Quantum bond vibrations in an acyclic C₁₁H₁₃⁻ skeleton

In a Su–Schrieffer–Heeger model without Coulomb terms, 12 π electrons in all, each of spin ½, move on 11 carbon atoms, bonded along 1–2–3–4–5–6–7–8, 6–10–11, 7–9. The one-electron matrix h has −t on each of the 10 bonds, and each t is the coordinate of its own untruncated oscillator, with the potential (t − 1)²/κ and the quantum ω. In units of an unstrained bond's hopping, κ = 0.6 and ω = 0.1. Enclose the ground energy E, counted from the free oscillators' zero-point energy.

Bounds are rounded outwards (lower ones down, upper ones up), and both terms of a bond's energy are rounded so as to lower it. The tables' gaps come from the printed numbers.

At t = 1, det(x + h) = x(x − 1)(x + 1)(x⁸ − 9x⁶ + 25x⁴ − 22x² + 2). The occupied Hückel levels are −2.130, −1.688, −1.229, −1.000, −0.320, 0, which before rounding give −12.735. A Lewis structure that doubles 1–2, 3–4, 5–6, 7–9, 10–11, at t = 1.6, gives E ≤ −5·2.6 = −13.

At any geometry the electrons' energy is at least −tr|X| + μ, with X = h − μ, and tr|X| ≤ tr(A + XA⁻¹X)/2 for every matrix A > 0. That is quadratic in the t's, so H lies above a set of softened harmonic oscillators. For μ = 0 and a diagonal A, each atom adds −A/2. A bond gains −ct², with c the mean of 1/A on its two atoms, and its ground energy is −c/(1 − κc) + (ω/2)(√(1 − κc) − 1).
A = 2, as in McClelland's bound, gives E ≥ −11·1 − 10(0.7143 + 0.0082) = −18.225. Better, take A = 1.5 on the four atoms with one bond, 2 on the five atoms with two bonds and 2.4 on the two atoms with three bonds:
two bonds of type 1–2: c = 7/12, 1 − κc = 13/20, energy −0.8975 − 0.0097
two bonds of type 1–3: c = 13/24, 1 − κc = 27/40, energy −0.8025 − 0.009
three bonds of type 2–2: c = 1/2, 1 − κc = 7/10, energy −0.7143 − 0.0082
two bonds of type 2–3: c = 11/24, 1 − κc = 29/40, energy −0.6322 − 0.0075
one bond of type 3–3: c = 5/12, 1 − κc = 3/4, energy −0.5556 − 0.0067
So E ≥ −(4·1.5 + 5·2 + 2·2.4)/2 − 2·0.9072 − 2·0.8115 − 3·0.7225 − 2·0.6397 − 1·0.5623 = −17.8466.

From above, relaxing the bonds to t = 1 + κp, with p the bond order, moves the levels to −2.85, −2.33, −1.78, −1.47, −0.60, 0, at an elastic cost of 2.681. From the unrounded levels, that determinant gives E ≤ −15.367, and mixing in states with one phonon and one electron–hole pair gives E ≤ −15.394 (20 ms). The unrounded levels' HOMO–LUMO gap goes from 0.320 to 0.597. The tables give upper minus lower bound relative to the upper bound's gain over Hückel, here 2.659. The choice A = |X|, with μ at the Fermi level, makes the inequality exact at one geometry. At the relaxed one its diagonal is 1.40, 1.92, 1.74, 1.81, 1.74, 2.01, 2.25, 1.08, 1.08, 1.89, 1.42. The first two rows are worked above, and the last bound is a separate certificate with a full matrix A.
A | E ≥ | gap
a number | −18.225 | 106%
by number of bonds | −17.8466 | 92%
|X| with every t ≈ 1.38 | no bound: the oscillators are unstable | undefined
|X| at the relaxed geometry | no bound: the oscillators are unstable | undefined
optimized (30 ms) | −15.549 | 5.8%

The optimized A leaves frequencies of 0.27, 0.51, 0.57, 0.61, 0.67, 0.71, 0.80, 0.83, 0.84, 0.86 times ω. Against the determinant it loses 0.182, 7.6% of that in the potential's minimum and 92.4% in zero-point energy, while the phonon admixture gains 0.027. Uncertified:
bonds | Hückel p | relaxed t | mean t in the lower bound
1–2 | 0.86 | 1.54 | 1.53
2–3 | 0.50 | 1.25 | 1.26
3–4 | 0.75 | 1.49 | 1.46
4–5 | 0.55 | 1.28 | 1.30
5–6 | 0.70 | 1.47 | 1.44
6–7 | 0.37 | 1.20 | 1.20
6–10 | 0.46 | 1.23 | 1.24
7–8, 7–9 | 0.65 | 1.40 | 1.39
10–11 | 0.88 | 1.55 | 1.54

one change | range of relaxed t | E ≥, relaxed A | E ≥, optimized A | E ≤ | gap
ω = 0.03 | as above | unstable | −15.426 | −15.375 | 1.9%
ω = 0.3 | as above | unstable | −15.858 | −15.442 | 15%
ω = 0.5 | as above | unstable | −16.136 | −15.483 | 24%
ω = 1 | as above | unstable | −16.761 | −15.566 | 42%
κ = 0.1 | 1.04 to 1.09 | −13.205 | −13.204 | −13.172 | 7.3%
κ = 0.2 | 1.07 to 1.18 | −13.674 | −13.672 | −13.612 | 6.8%
κ = 0.3 | 1.10 to 1.27 | −14.144 | −14.140 | −14.055 | 6.4%
κ = 1.2 | 1.34 to 2.13 | unstable | −18.418 | −18.133 | 5.3%
κ = 1.5 | 1.39 to 2.43 | unstable | −19.885 | −19.530 | 5.2%